Making a bootstrap see the offset charge of two capacitively coupled Josephson junctions

Superconducting islands 1 and 2 and the ground, 0, are joined by the junctions 1–0 and 2–0. A junction of the default area, 1, has capacitance C and Josephson energy 0.5, in units of e²/2C. A further capacitance C joins 1–2. H = 4(n − g)ᵀc⁻¹(n − g) + V, where c is the capacitance matrix in units of C, nⱼ = −i ∂/∂φⱼ counts Cooper pairs, with no cut-off, the offset charges are g = (0.3, 0), and
  V = −0.5 cos φ₁ − 0.5 cos φ₂.
Bound the ground energy E₀.

Bounds, including those on the charging energy, ε and the shift, are rounded outwards (lower ones down, upper ones up). Gaps and percentages come from the printed numbers.

Here c = [2, −1; −1, 2], so the charging energy at g = 0 is (8n₁² + 8n₁n₂ + 8n₂²)/3. With the offsets it is (200n₁² + 200n₁n₂ + 200n₂² − 120n₁ − 60n₂ + 18)/75. With uⱼ = exp(iφⱼ), n − g has the same commutators as n, so squares alone can't prove more than the ground energy at g = 0. But charges are integers, which makes each of these products P nonnegative:
  n₁(n₁ − 1), n₂(n₂ − 1), (n₁ + n₂)(n₁ + n₂ − 1), (n₁ − n₂)(n₁ − n₂ − 1)

Subtracting
  0.7n₁(n₁ − 1) + 0.5(n₁ + n₂)(n₁ + n₂ − 1)
leaves the charging energy (220n₁² + 250n₁n₂ + 325n₂² − 60n₁ − 45n₂ + 36)/150, which is at least 0.2119 for all real n. Its offset can only raise the energy, so E₀ ≥ 0.2119 + min ε, where ε is the local energy of any exp F under (44n₁² + 50n₁n₂ + 65n₂²)/30 + V. Take
  F = 0.25 cos φ₁ + 0.19 cos φ₂
  ∂₁F = −0.25 sin φ₁
  ∂₂F = −0.19 sin φ₂
  ε = (−10193 − 16000 cos φ₁ − 10600 cos φ₂ + 5500 cos 2φ₁ + 4750 cos(φ₁ + φ₂) − 4750 cos(φ₁ − φ₂) + 4693 cos 2φ₂)/120000
A sum of squares proves ε ≥ −0.3, so E₀ ≥ −0.0881. With more harmonics,
  F = 0.31 cos φ₁ + 0.22 cos φ₂ − 0.01 cos 2φ₁ − 0.01 cos(φ₁ + φ₂) + 0.03 cos(φ₁ − φ₂) − 0.01 cos 2φ₂
  ε = (−74870 − 23064 cos φ₁ − 7536 cos φ₂ + 7210 cos 2φ₁ + 3008 cos(φ₁ + φ₂) + 664 cos(φ₁ − φ₂) − 20666 cos 2φ₂ − 5456 cos 3φ₁ − 6478 cos(2φ₁ + φ₂) + 5734 cos(2φ₁ − φ₂) − 7060 cos(φ₁ + 2φ₂) + 8380 cos(φ₁ − 2φ₂) − 5720 cos 3φ₂ + 176 cos 4φ₁ + 276 cos(3φ₁ + φ₂) − 228 cos(3φ₁ − φ₂) + 359 cos(2φ₁ + 2φ₂) + 331 cos(2φ₁ − 2φ₂) + 360 cos(φ₁ + 3φ₂) − 480 cos(φ₁ − 3φ₂) + 260 cos 4φ₂)/600000
Now ε ≥ −0.21, so E₀ ≥ 0.0019. On the charge states (−1, 0), (0, −1), (0, 0), (0, 1), (1, 0),
  H = [338/75, 0, −0.25, 0, 0; 0, 278/75, −0.25, 0, 0; −0.25, −0.25, 0.24, −0.25, −0.25; 0, 0, −0.25, 158/75, 0; 0, 0, −0.25, 0, 98/75],
and the vector (0.06, 0.07, 1, 0.13, 0.21) gives E₀ ≤ 0.1240.

Level L imposes ⟨O†O⟩ ≥ 0 on products of up to L of V's exponentials, or up to L − 1 and one charge, and ⟨O†PO⟩ ≥ 0 on products of up to L − 1. The duals are checked exactly. The gap is the distance to the best upper bound, relative to the shift E₀(g) − E₀(0) ≈ 0.212.

L | free moments | lower bound without P | with P | gap | seconds
1 | 15 | −0.18 | −0.03 | 0.70 | 0.02
2 | 67 | −0.0937 | 0.1167 | 0.011 | 0.1
3 | 167 | −0.092852 | 0.119063 | 9.6×10⁻⁵ | 2
4 | 315 | −0.09284676 | 0.11908313 | 7.5×10⁻⁷ | 19

A trial state with all |nⱼ| ≤ 15 gives E₀ ≤ 0.11908329. At g = 0, the last bound without P and a similar trial state put E₀(0) in [−0.09284676, −0.09284671], so the shift lies in [0.21192984, 0.21193005]. At level 2 the heaviest term with P is about 0.92 O†PO, with P = n₁(n₁ − 1) and O ≈ 1 − 0.1u₂ + 0.1u₂⁻¹ − 0.1u₁⁻¹, rounded to tenths and without any smaller terms.

kept at level 2 (selected cases) | lower bound | part of the full gain
no P | −0.0937 | 0%
only ⟨P⟩ ≥ 0 | 0.0749 | 80.1%
only single islands' P | 0.1143 | 98.9%
only P = n₁(n₁ − 1) | 0.0733 | 79.4%
only P = n₂(n₂ − 1) | −0.0937 | 0%
only P = (n₁ + n₂)(n₁ + n₂ − 1) | 0.0620 | 74.0%
everything | 0.1167 | 100%

The last optimum without P has ⟨n⟩ = g, and its least ⟨P⟩ is ⟨n₁(n₁ − 1)⟩ = −0.19, which no integer charge allows.

As the first offset varies:

g₁ | E₀, from level 2 and a trial state
0 | [−0.09362, −0.09284]
0.1 | [−0.0696, −0.0684]
0.2 | [0.0021, 0.0037]
0.4 | [0.2581, 0.2606]